Weighted clusters for a compass–Heisenberg-type model on a six-coordinated trigonal net, K = (−1, −1), J = 0.1

Spins 1/2 with Pauli matrices σ = (X, Y, Z) sit on an infinite six-coordinated trigonal net. Its 3D cell has six sites (A1 to A6), and A2(0,−1,−1) is A2 shifted by (0,−1,−1) cells. Each cell's 18 bonds form two symmetry classes:
class 1, K₁ = −1: x-bonds A1–A2(0,−1,−1), A1–A5(−1,0,−1), A2–A5(0,2,−1), A3–A4, A3–A6(1,1,−1), A4–A6; y-bonds A1–A2, A1–A5, A2–A5(1,1,−1), A3–A4(0,−1,−1), A3–A6(0,1,−2), A4–A6(−1,1,0) (making separate nets)
class 2, K₂ = −1: z-bonds A1–A3, A1–A3(0,0,1), A2–A4(1,0,0), A2–A4(1,1,0), A5–A6, A5–A6(1,0,0) (making chains)
H = Σ K σᵞᵢσᵞⱼ + J Σ σᵢ·σⱼ counts each bond once, with J = 0.1. Here γ is the bond's own axis. Bound the ground-state energy per site, e.

Bounds are rounded outwards (lower ones down, upper ones up). Unless stated otherwise, gaps and percentages come from the printed numbers.

Let k₁, k₂ be the means of ⟨σᵞσᵞ⟩ over each class and c₁, c₂ those of ⟨σ·σ⟩ over each class. Then e = −2k₁ − k₂ + 0.2 c₁ + 0.1 c₂. A symmetry that permutes the bonds' axes permutes X, Y and Z with them, by a rotation that includes time reversal if the permutation is odd. One bond is diagonal in Bell states, with levels 0.7, 1.1, −0.9, −0.9. Term by term, e ≥ −3 × 0.9 = −2.7000.

Any state bounds e from above. These repeat a unit along the given cell vectors, perhaps with commuting or disjoint gates on top, so that interval arithmetic can evaluate them on the infinite lattice.
optimized unit | repeated by | e ≤
twelve unentangled spins | (1,0,0) (0,1,1) (0,1,−1) | −0.9777
twelve spins with 36 commuting gates exp(−iθSᶻSᶻ), one a bond, in local axes | (1,0,0) (0,1,1) (0,1,−1) | −1.1519
one 16-site and one 8-site cluster | (1,1,1) (1,−1,−1) (0,1,−1) | −1.0628
one 12-site cluster joined by three 4-site gates | (1,0,0) (0,1,0) (0,0,2) | −1.0983

For Anderson's cluster bound, spread one cell's total couplings, −12 for k₁, −6 for k₂, 1.2 for c₁ and 0.6 for c₂, over the matching terms in a cluster, to make an operator W. Averaged over its symmetry copies, ⟨W⟩ = 6e in the ground state, so e ≥ λ/6 for its lowest eigenvalue λ. The weights can be tuned, and other terms added with weights that cancel over equivalent places, since neither changes that average. These are five of 46 clusters tried with tuned weights, each the best trade-off of bound and simplicity in its size range, except V, picked as a weaker contrast:
I, A1 with four of its six neighbours: A1, A3, A3(0,0,1), A2, A5(−1,0,−1)
II, A1 with its six neighbours: A1, A3, A3(0,0,1), A2, A5(−1,0,−1), A5, A2(0,−1,−1)
III, A1 with its six neighbours and two further sites: A1, A3, A3(0,0,1), A2, A5(−1,0,−1), A5, A2(0,−1,−1), A6, A4(1,0,−1)
IV, a class-1 bond with eight of its ten neighbours and one further site: A1, A2(0,−1,−1), A3, A4(1,0,−1), A4(1,−1,−1), A3(0,0,1), A5(−1,0,−1), A5(0,1,−2), A1(0,−1,−1), A2, A6(0,0,−1)
V, A1 with its six neighbours and four further sites: A1, A3, A3(0,0,1), A2, A5(−1,0,−1), A5, A2(0,−1,−1), A4(1,0,0), A6(0,0,−1), A1(0,0,1), A1(0,0,−1)

The table has certified lower bounds on e, with the number of free weights in brackets. The gap is from a row's best bound to the best trial state's energy, relative to that energy's magnitude, 1.1519.
cluster | sites | bonds by class | equal weights | tuned weights | added pair terms | added four-site terms | gap | seconds
I | 5 | 2+2 | −1.6392 | none free | none free | none free | 42% | <0.1
II | 7 | 4+2 | −1.5956 | −1.5956 (2) | −1.5956 (4) | none free | 39% | 0.1
III | 9 | 4+4 | −1.6175 | −1.5681 (4) | −1.4554 (15) | not run | 26% | 0.7
IV | 11 | 6+5 | −1.5909 | −1.5103 (18) | −1.4431 (98) | not run | 25% | 21
V | 11 | 4+6 | −1.7557 | −1.5673 (6) | −1.4756 (27) | not run | 28% | 8
On IV, tuned weights close 18% of the gap from −1.5909 and added pair terms 15%.

Number the sites of III from 1 to 9. Each row's terms share its weight evenly.
for | terms | equal weight | mean in a ground state of that W | tuned weight
k₁ | 1–4, 1–5 | −6 | 0.600 | −3.9
k₁ | 1–6, 1–7 | −6 | 0.541 | −8.1
k₂ | 1–2, 1–3 | −3 | 0.419 | −4.8
k₂ | 6–8, 7–9 | −3 | 0.716 | −1.2
c₁ | 1–4, 1–5 | 0.6 | 0.249 | 0
c₁ | 1–6, 1–7 | 0.6 | 0.284 | 1.2
c₂ | 1–2, 1–3 | 0.3 | 0.223 | 0.5
c₂ | 6–8, 7–9 | 0.3 | 0.536 | 0.1
Equal weights let k₂ be 0.419 on 1–2 but 0.716 on the equivalent 6–8. Tuning gives these two terms the weights −2.4 and −0.60, and both means become 0.543 in a mixture of the tuned W's lowest states. With these rounded weights, interval Cholesky factorization proves W ≥ −9.4107, so e ≥ −1.5685. The table's −1.5681 comes from a separate certificate, with the weights tuned to seven decimals.

That optimum still tells apart operators that the lattice makes equivalent. Added terms equalize the sets (a), (b) and (c) in turn, each the best of up to four tried, using three of the eleven further free weights.
set | added terms | mean just before its turn | weight
(a) | X₂X₈, Y₃Y₉ | 0.007 | −1.58
(a) | X₅X₇, Y₄Y₆ | 0.789 | 1.58
(b) | Z₂Z₈, Z₃Z₉ | −0.867 | −0.32
(b) | Z₄Z₆, Z₅Z₇ | 0.282 | 0.32
(c) | X₃X₉, Y₂Y₈ | 0.073 | −0.3
(c) | X₄X₆, Y₅Y₇ | 0.292 | 0.3
The eight earlier weights are now −5.41, −6.59, −4.88, −1.12, 0.35, 0.85, 0.24, 0.36. With this rounding, W ≥ −8.7801, so e ≥ −1.4634, a gain of 0.1051. With unrounded weights, the three steps bring 83.4%, 10.3% and 6.3% of the gain. The table's −1.4554 comes from a separate certificate, with all 15 free weights tuned to seven decimals.

The best lower bound is the table's entry for IV with added pair terms, whose certificate isn't printed. So −1.4431 ≤ e ≤ −1.1519, which is 0.1742 to 0.4654 below the unentangled state's −0.9777.
uncertified mean | optimum of cluster IV | best trial state | difference × coefficient in e
k₁ | 0.5191 | 0.5146 | 0.0090
k₂ | 0.5257 | 0.1960 | 0.3297
c₁ | 0.3807 | 0.3914 | 0.0021
c₂ | 0.4462 | −0.0503 | −0.0497
The last column adds up to 0.2911, which differs from cluster IV's gap of 0.2912 owing to rounding.

Retuning cluster IV, without added terms, at other values of J gives these bounds, beside its uncertified means:
J | e ≥ | k₁ | k₂ | c₁ | c₂
−0.5 | −2.8759 | 0.48 | 0.57 | 0.93 | 0.85
−0.3 | −2.3448 | 0.50 | 0.57 | 0.90 | 0.80
−0.1 | −1.8424 | 0.52 | 0.56 | 0.85 | 0.70
0.3 | −1.3866 | 0.57 | 0.36 | 0.24 | −0.12
0.5 | −1.3870 | 0.45 | 0.14 | −0.06 | −0.59
0.9 | −2.4869 | −0.26 | −0.16 | −1.27 | −0.98
Used as a trial state at another J, the original ground state has energy e + (2c₁ + c₂)(J − 0.1), which can't be below that row's bound. Since e ≤ −1.1519, J = 0.5 gives 2c₁ + c₂ ≥ (−1.3870 + 1.1519)/0.4 ≥ −0.588 and J = −0.5 gives 2c₁ + c₂ ≤ (−2.8759 + 1.1519)/(−0.6) ≤ 2.874.